Energy bounds for the spin-½ XX–Heisenberg chain with bonds from the substitution A → AAAB, B → AA

An infinite chain has spins Sₙ of length ½ (ħ = 1). A bond of type A adds SˣₙSˣₙ₊₁ + SʸₙSʸₙ₊₁ to H, and one of type B adds 0.75 Sₙ·Sₙ₊₁. The letters are those of the infinite word that A → AAAB, B → AA generates. Bound the ground-state energy per site, e.

Bounds are rounded outwards (lower ones down, upper ones up). Gaps come from the printed bounds.

The word begins AAABAAABAAABAAAAABAAABAA. The letter counts transform by [[3, 2], [1, 0]], with leading eigenvalue (3 + √17)/2, so A and B have frequencies (−1 + √17)/4 and (5 − √17)/4. Counting longer words in the substituted ones gives theirs likewise. Share each term equally among the windows of three spins that hold it. H is the sum of the windows' operators, so e is at least the mean of their lowest levels.

bonds | frequency | operator | lowest level
AA | (−3 + √17)/2 | 0.5 (Sˣ₁Sˣ₂ + Sʸ₁Sʸ₂) + 0.5 (Sˣ₂Sˣ₃ + Sʸ₂Sʸ₃) | −√2/4 ≈ −0.3536
AB | (5 − √17)/4 | 0.5 (Sˣ₁Sˣ₂ + Sʸ₁Sʸ₂) + 0.375 S₂·S₃ | −(1 + 4√7)/32 ≈ −0.3620
BA | (5 − √17)/4 | 0.375 S₁·S₂ + 0.5 (Sˣ₂Sˣ₃ + Sʸ₂Sʸ₃) | −(1 + 4√7)/32 ≈ −0.3620

So e ≥ −0.3573.

On five spins equal shares give −0.3447. Shares may depend on the word, if they still add up along the chain. These optimized and rounded ones do better:

bonds | frequency | operator | lowest level
AAAA | −4 + √17 | 0.15 (Sˣ₁Sˣ₂ + Sʸ₁Sʸ₂) + 0.35 (Sˣ₂Sˣ₃ + Sʸ₂Sʸ₃) + 0.35 (Sˣ₃Sˣ₄ + Sʸ₃Sʸ₄) + 0.15 (Sˣ₄Sˣ₅ + Sʸ₄Sʸ₅) | −(3 + √107)/40 ≈ −0.3336
AAAB | (5 − √17)/4 | 0.15 (Sˣ₁Sˣ₂ + Sʸ₁Sʸ₂) + 0.3 (Sˣ₂Sˣ₃ + Sʸ₂Sʸ₃) + 0.25 (Sˣ₃Sˣ₄ + Sʸ₃Sʸ₄) + 0.1 S₄·S₅ | −0.2800
AABA | (5 − √17)/4 | 0.2 (Sˣ₁Sˣ₂ + Sʸ₁Sʸ₂) + 0.4 (Sˣ₂Sˣ₃ + Sʸ₂Sʸ₃) + 0.25 S₃·S₄ + 0.2 (Sˣ₄Sˣ₅ + Sʸ₄Sʸ₅) | −0.3798
ABAA | (5 − √17)/4 | 0.2 (Sˣ₁Sˣ₂ + Sʸ₁Sʸ₂) + 0.3 S₂·S₃ + 0.4 (Sˣ₃Sˣ₄ + Sʸ₃Sʸ₄) + 0.2 (Sˣ₄Sˣ₅ + Sʸ₄Sʸ₅) | −0.4044
BAAA | (5 − √17)/4 | 0.1 S₁·S₂ + 0.25 (Sˣ₂Sˣ₃ + Sʸ₂Sʸ₃) + 0.3 (Sˣ₃Sˣ₄ + Sʸ₃Sʸ₄) + 0.15 (Sˣ₄Sˣ₅ + Sʸ₄Sʸ₅) | −0.2800

So e ≥ −0.3358.

From above, cut the chain into blocks in symmetrized ground states, so that cut bonds average to zero. For example, open blocks have ground energies −0.500 for A, −0.563 for B, −1.118 for AAA, −1.160 for AAB and −1.110 for ABA. Optimized cuts give e ≤ −0.263 for blocks of up to 2 spins, −0.288 for 4, −0.298 for 6, −0.303 for 8, −0.307 for 10, −0.309 for 12 and −0.310 for 14. With up to six, the main blocks are AABAA (44% of the spins), BAAAB (31%) and BAAAA (12%). After 5 substitutions A and B become blocks of 634 and 356 spins that tile the chain with the frequencies of A and B. On them, matrix-product states of bond dimension 16 have energies of at most −202.95 and −113.85, so the mean energy over the mean length gives e ≤ −0.3200.

In the optimized lower bounds below, each window may pass to the next any operator on their common spins, which can beat the shares printed above. A gap is the distance to −0.3200, as a fraction of |e| ≈ 0.3200.

spins | words | equal shares | gap | optimized | gap | time
3 | 3 | −0.3573 | 12% | −0.3573 | 12% | 0.06 s
4 | 4 | −0.379 | 18% | −0.357 | 12% | 0.1 s
5 | 5 | −0.3447 | 7.7% | −0.3352 | 4.8% | 0.2 s
6 | 7 | −0.354 | 11% | −0.335 | 4.7% | 0.6 s
7 | 8 | −0.339 | 5.9% | −0.3283 | 2.6% | 6 s

Hence −0.3283 ≤ e ≤ −0.3200. The lower bound comes from the optimized windows of seven spins in this table, by a separate certificate that is not printed.